Bose–Hubbard model on the kagome bilayer at fixed chemical potential: moment bootstrap

Each site of the infinite kagome bilayer (one layer directly above the other) holds any number of bosons, n = b†b. A site has 4 in-plane bonds and 1 interlayer bond.
H = −Σ_in-plane (b_i†b_j + h.c.) − 2 Σ_interlayer (b_i†b_j + h.c.) + 8 Σ n_i(n_i − 1) − 6 Σ n_i.
Bound e, the lowest energy per site over all particle numbers.

Bounds and proved ranges are rounded outwards (lower ends down, upper ends up). Gaps come from the rounded bounds.

For a first lower bound, dropping (b_i − b_j)†(b_i − b_j) ≥ 0 from every bond leaves 8n(n − 1) − 12n on each site. For n = 0, 1, 2, … this convex function starts 0, −12, −8, 12, so e ≥ −12.

Trial states give the upper bounds −7.570 from a mean-field product with ⟨n⟩ = 1.08 and |⟨b⟩| = 0.87; −7.682 from a product of clusters of 4 sites.

The bootstrap works with the moments of a large periodic lattice's ground state, which stays a ground state when averaged over the space group, complex conjugation and the global phase. Let 1 be a neighbour of site 0 across an in-plane bond and 2 be a neighbour across an interlayer bond, and average over the choices. Then
e = −6⟨n⟩ + 8⟨b†²b²⟩ − 4⟨b₀†b₁⟩ − 2⟨b₀†b₂⟩.
Minimizing this under constraints that the ground state obeys gives a lower bound. For any operators O, the matrix ⟨O†O′⟩ is positive (positivity), and ⟨[H, O]⟩ = 0 (stationarity). As no O can lower the energy, the matrix G(O, O′) = ½⟨O†[H, O′] + O′†[H, O]⟩ is positive too (stability). For example,
G(b, b) = 6⟨n⟩ − 16⟨b†²b²⟩ + 4⟨b₀†b₁⟩ + 2⟨b₀†b₂⟩
G(b†, b†) = −6 + 26⟨n⟩ + 16⟨b†²b²⟩ − 4⟨b₀†b₁⟩ − 2⟨b₀†b₂⟩
G(n, n) = 4⟨b₀†b₁⟩ + 2⟨b₀†b₂⟩
G(b², b²) = −4⟨b†²b²⟩ − 32⟨b†³b³⟩ + 8⟨b₀†²b₀b₁⟩ + 4⟨b₀†²b₀b₂⟩
G(b†b², b†b²) = −10⟨b†²b²⟩ − 42⟨b†³b³⟩ − 16⟨b†⁴b⁴⟩ + 8⟨b₀†²b₀b₁⟩ + 4⟨b₀†²b₀b₂⟩ + 4⟨b₀†³b₀²b₁⟩ + 2⟨b₀†³b₀²b₂⟩
G(b†², b†²) = 8 + 208⟨n⟩ + 196⟨b†²b²⟩ + 32⟨b†³b³⟩ − 16⟨b₀†b₁⟩ − 8⟨b₀†b₂⟩ − 8⟨b₀†²b₀b₁⟩ − 4⟨b₀†²b₀b₂⟩
G(b, b†b²) = −10⟨b†²b²⟩ − 16⟨b†³b³⟩ + 4⟨b₀†²b₀b₁⟩ + 2⟨b₀†²b₀b₂⟩

The first rung is positivity for the operators 1, b₀², b₀³, and b, b† and n on site 0 and its 5 neighbours. Later rungs add stationarity and stability, which grow with the moments in use, and these groups of operators with their adjoints (not counting any that the first rung has):
hops (10 operators): b_i†b_j, n_j on bonds at site 0
far (24 operators): b within two steps
cubics (52 operators): b_i, n_i b_i, n_i b_j, b_i†b_j² on the hops' bonds
pairs (21 operators): b_i², b_i b_j there
quartics (31 operators): b_i†²b_i², b_i†²b_i b_j, n_i n_j there
integers: ⟨O†(n₀ − m)(n₀ − m − 1)O′⟩ is positive, for m = 0…3 and O of degree 2 or less
Each dual certificate is checked in interval arithmetic. Its residual is controlled by a priori bounds ⟨b†ᵏbᵏ⟩ ≤ 1.8, 1.4, 0.76, 0.60, … for k = 1, 2, …, which follow from G(bᵏ, bᵏ) ≥ 0.

Each row keeps the earlier constraints. Where there was a choice, the first column shows the gap that each candidate would leave, and the best was taken. Gaps to −7.682 are relative to the size of the best trial state's hopping energy, which is 4.55.
gap if added | added | moments | largest matrix | e ≥ | gap | seconds (other candidates excluded)
– | first rung | 13 | 7 | −12.501 | 106% | 0.03
– | stationarity and stability | 23 | 7 | −12.501 | 106% | 0.03
hops 23%, far 106%, cubics 26%, pairs 106%, quartics 75%, integers 95% | hops | 122 | 17 | −8.724 | 23% | 0.09
far 23%, cubics 16%, pairs 18%, quartics 13%, integers 23% | quartics | 300 | 48 | −8.275 | 13% | 0.3
far 13%, cubics 11%, pairs 13%, integers 12% | cubics | 804 | 48 | −8.203 | 11% | 2
far 8.9%, pairs 11%, integers 11% | far | 1121 | 48 | −8.087 | 8.9% | 4
pairs 8.9%, integers 8.8% | integers | 1121 | 48 | −8.082 | 8.8% | 4
– | pairs | 1121 | 48 | −8.078 | 8.7% | 5
The last rung has 106 stationarity equations. Its gap is 18% without stability, 16%* without quartics, 13% without hops, 12% without cubics, 11% without far, 8.9% without integers, 8.8% without pairs and 8.8% without stationarity. An asterisk means that the solver stalled short of the optimum, and the entry is the best that was certified with those constraints or some of them.

Some optimal moments of the first and last rungs follow. They are uncertified, and quantities at an optimum use their unrounded values. Extremizing a moment on the last rung, with the energy held below the best trial state's, proves a range for it. A dash marks a first-rung moment that isn't in e, or a range that wasn't calculated.
moment | first rung | last rung | proved range
⟨n⟩ | 1.25 | 1.09 | 0.97 to 1.19
⟨b†²b²⟩ | 0.31 | 0.40 | 0.20 to 0.54
⟨b₀†b₁⟩ | 1.25 | 0.77 | 0.48 to 0.89
⟨b₀†b₂⟩ | 1.250 | 0.816 | –
⟨n₀n₁⟩ | – | 1.141 | –
⟨b†³b³⟩ | – | 0.044 | –
At the last optimum, G(b, b†b²)² ≤ G(b, b) G(b†b², b†b²) reads 1.30² ≤ 4.91 × 1.55. The bounds leave open whether the density is exactly 1. In all, −8.078 ≤ e ≤ −7.682. Fitted to the last rung's moments, the operator A ≈ b₀ + 1.51n₀b₀ − 0.24 Σ_in-plane b_j − 0.78 Σ_interlayer b_j + 0.053n₀ Σ_in-plane b_j + 0.035n₀ Σ_interlayer b_j + 0.0033 Σ_in-plane n_j b_j − 0.81 Σ_interlayer n_j b_j has ⟨A†A⟩ = 0.0014 before rounding, against 1.1 for its first term alone, so its square is a nearly tight constraint.

With stationarity, stability, hops, quartics and cubics added, at other chemical potentials:
coefficient of Σ n | e ≥ | trial state's e | ⟨n⟩
2 | −1.37 | −1.09 | 0.36 to 0.71
−2 | −4.33 | −3.83 | 0.67 to 1.03
−10 | −13.08 | −12.48 | 1.14 to 1.53
−14 | −19.03 | −18.34 | 1.40 to 1.79